Freezing one spin at a time: a lower bound for a 10-site piece of the triangular lattice in the Hubbard model

The sites, with one orbital each, lie on a triangular grid:

 1   2
   3   4   5
         6   7   8
               9  10

The 15 nearest-neighbour bonds are 1–2–…–10, 1–3, 2–4, 4–6, 5–7, 7–9 and 8–10. The Hamiltonian is H = −t Σ hᵢⱼ + U Σ nᵢ↑nᵢ↓, where hᵢⱼ = Σσ (c†ᵢσ cⱼσ + h.c.) hops along a bond. Here t = −1 and U = 2, so energies are in units of |t|.

We bound E₀, the lowest energy of this finite lattice model with 10 electrons, from below using only 10×10 matrices.

Bounds are rounded outwards (lower ones down, upper ones up), unless marked “about”. Gaps and percentages come from the printed numbers.

The one-electron levels are −2.1605, −1.5616, −1 (three times), −0.6923, 0, 1.6923, 2.5616 and 3.1605, so 10 free electrons close a shell below a gap of 0.3077. Minimizing the one-body part and the interaction separately gives about −13.44. From above, the best determinant found, which breaks spin symmetry with |n↑ − n↓| up to 0.62, gives −8.365 and a Lanczos vector of spin 0 over 63,504 determinants gives E₀ ≤ −8.768, a correlation energy of 0.403.

Every multiplet has a state with five electrons of each spin. Write H = H↑ + H↓, where H↑ has the up spins' one-body terms and half of the interaction. The down electrons don't move in H↑ (a Falicov–Kimball model), so its minimum is found by freezing them on five sites, raising those by 1, and filling the lowest five levels. H↓ has the same minimum. There are 252 patterns, in 50 symmetry classes, and all were bounded in interval arithmetic in <0.01 s. These are the lowest eight and the highest two. A bond is cut if just one of its ends holds a frozen electron.

frozen on | equivalent patterns | bonds cut | moving electrons there | energy ≥
{1, 4, 5, 7, 10} | 2 | 11 | 1.37 | −5.1369
{1, 2, 4, 7, 10} | 4 | 11 | 1.45 | −5.0555
{1, 2, 5, 7, 10} | 8 | 10 | 1.44 | −4.9999
{1, 2, 4, 5, 10} | 8 | 8 | 1.60 | −4.9280
{1, 2, 4, 8, 10} | 8 | 8 | 1.57 | −4.9079
{1, 4, 7, 8, 9} | 2 | 10 | 1.32 | −4.8747
{1, 2, 4, 5, 7} | 8 | 8 | 1.59 | −4.8480
{1, 4, 5, 6, 10} | 2 | 8 | 1.76 | −4.8431
{2, 3, 5, 6, 8} | 4 | 11 | not unique | −4.2018
{2, 3, 5, 8, 9} | 2 | 11 | not unique | −4.1966

With {1, 4, 5, 7, 10} frozen, the filled levels are −1.552, −1 (three times) and −0.585, and the next is 0.131. No pattern cuts more than its 11 bonds. Before rounding, the filled levels add up to the table's first energy, so E₀ ≥ 2×(−5.1369) = −10.2738. That closes 68% of the distance from −13.44 to the upper bound and leaves 374% of the correlation energy.

Nothing yet makes the frozen and the moving electrons share one density, as the two spins do at Sᶻ = 0 in any multiplet. Adding Σ wᵢ(nᵢ↑ − nᵢ↓) to H↑ and subtracting it from H↓ leaves H unchanged, and keeps the halves mirror images. A moving electron now pays wᵢ and a frozen one −wᵢ. The table gives mean densities per spin and site for the pattern above, each rounded on its own, and tuned values of w, with w₁ = 0.

equivalent sites | frozen | moving | trial state | w
1, 10 | 1 | 0.20 | 0.50 | 0
2, 3, 8, 9 | 0 | 0.71 | 0.44 | 0.13
4, 7 | 1 | 0.33 | 0.48 | 0.01
5, 6 | 1/2 | 0.55 | 0.63 | 0.13

lowest patterns now | bonds cut | filled levels' sum ≥ | Σw over the pattern | energy ≥
{1, 4, 5, 8, 9} | 11 | −4.3751 | 0.4 | −4.7751
{1, 4, 5, 6, 8} | 9 | −4.3717 | 0.4 | −4.7717
{1, 2, 5, 7, 10} | 10 | −4.5010 | 0.27 | −4.7710
{1, 4, 5, 7, 10} | 11 | −4.6204 | 0.15 | −4.7704
{1, 2, 5, 8, 10} | 9 | −4.3568 | 0.39 | −4.7468
{1, 4, 7, 8, 9} | 10 | −4.4523 | 0.28 | −4.7323

So E₀ ≥ 2×(−4.7751) = −9.5502, and the gap shrinks by 48%, to 194% of the correlation energy. For other U and electron numbers N the same steps give:

U | N | a lowest pattern at w = 0 | bonds cut | E₀ ≥ | with tuned w | E₀ ≤ (determinant)
−4 | 10 | {2, 3, 5, 8, 9} | 11 | −27.923 | −27.335 | −25.690
0.5 | 10 | {1, 4, 5, 7, 10} | 11 | −12.568 | −12.117 | −12.049
4 | 10 | {1, 4, 5, 7, 10} | 11 | −7.923 | −7.339 | −5.277
8 | 10 | {1, 4, 5, 7, 10} | 11 | −5.063 | −4.777 | −2.912
16 | 10 | {1, 4, 5, 7, 10} | 11 | −2.746 | −2.655 | −1.489
2 | 4 | {2, 5} | 6 | −7.160 | −6.783 | −6.471
2 | 6 | {2, 5, 6} | 7 | −8.959 | −8.657 | −8.093
2 | 8 | {1, 5, 6, 10} | 8 | −10.521 | −10.041 | −9.005
2 | 12 | {1, 2, 4, 5, 7, 10} | 10 | −8.630 | −8.218 | −7.525
2 | 14 | {2, 3, 4, 5, 6, 8, 9} | 8 | −5.540 | −5.340 | −5.016
2 | 16 | {2, 3, 4, 5, 6, 7, 8, 9} | 4 | 0.938 | 1.193 | 1.405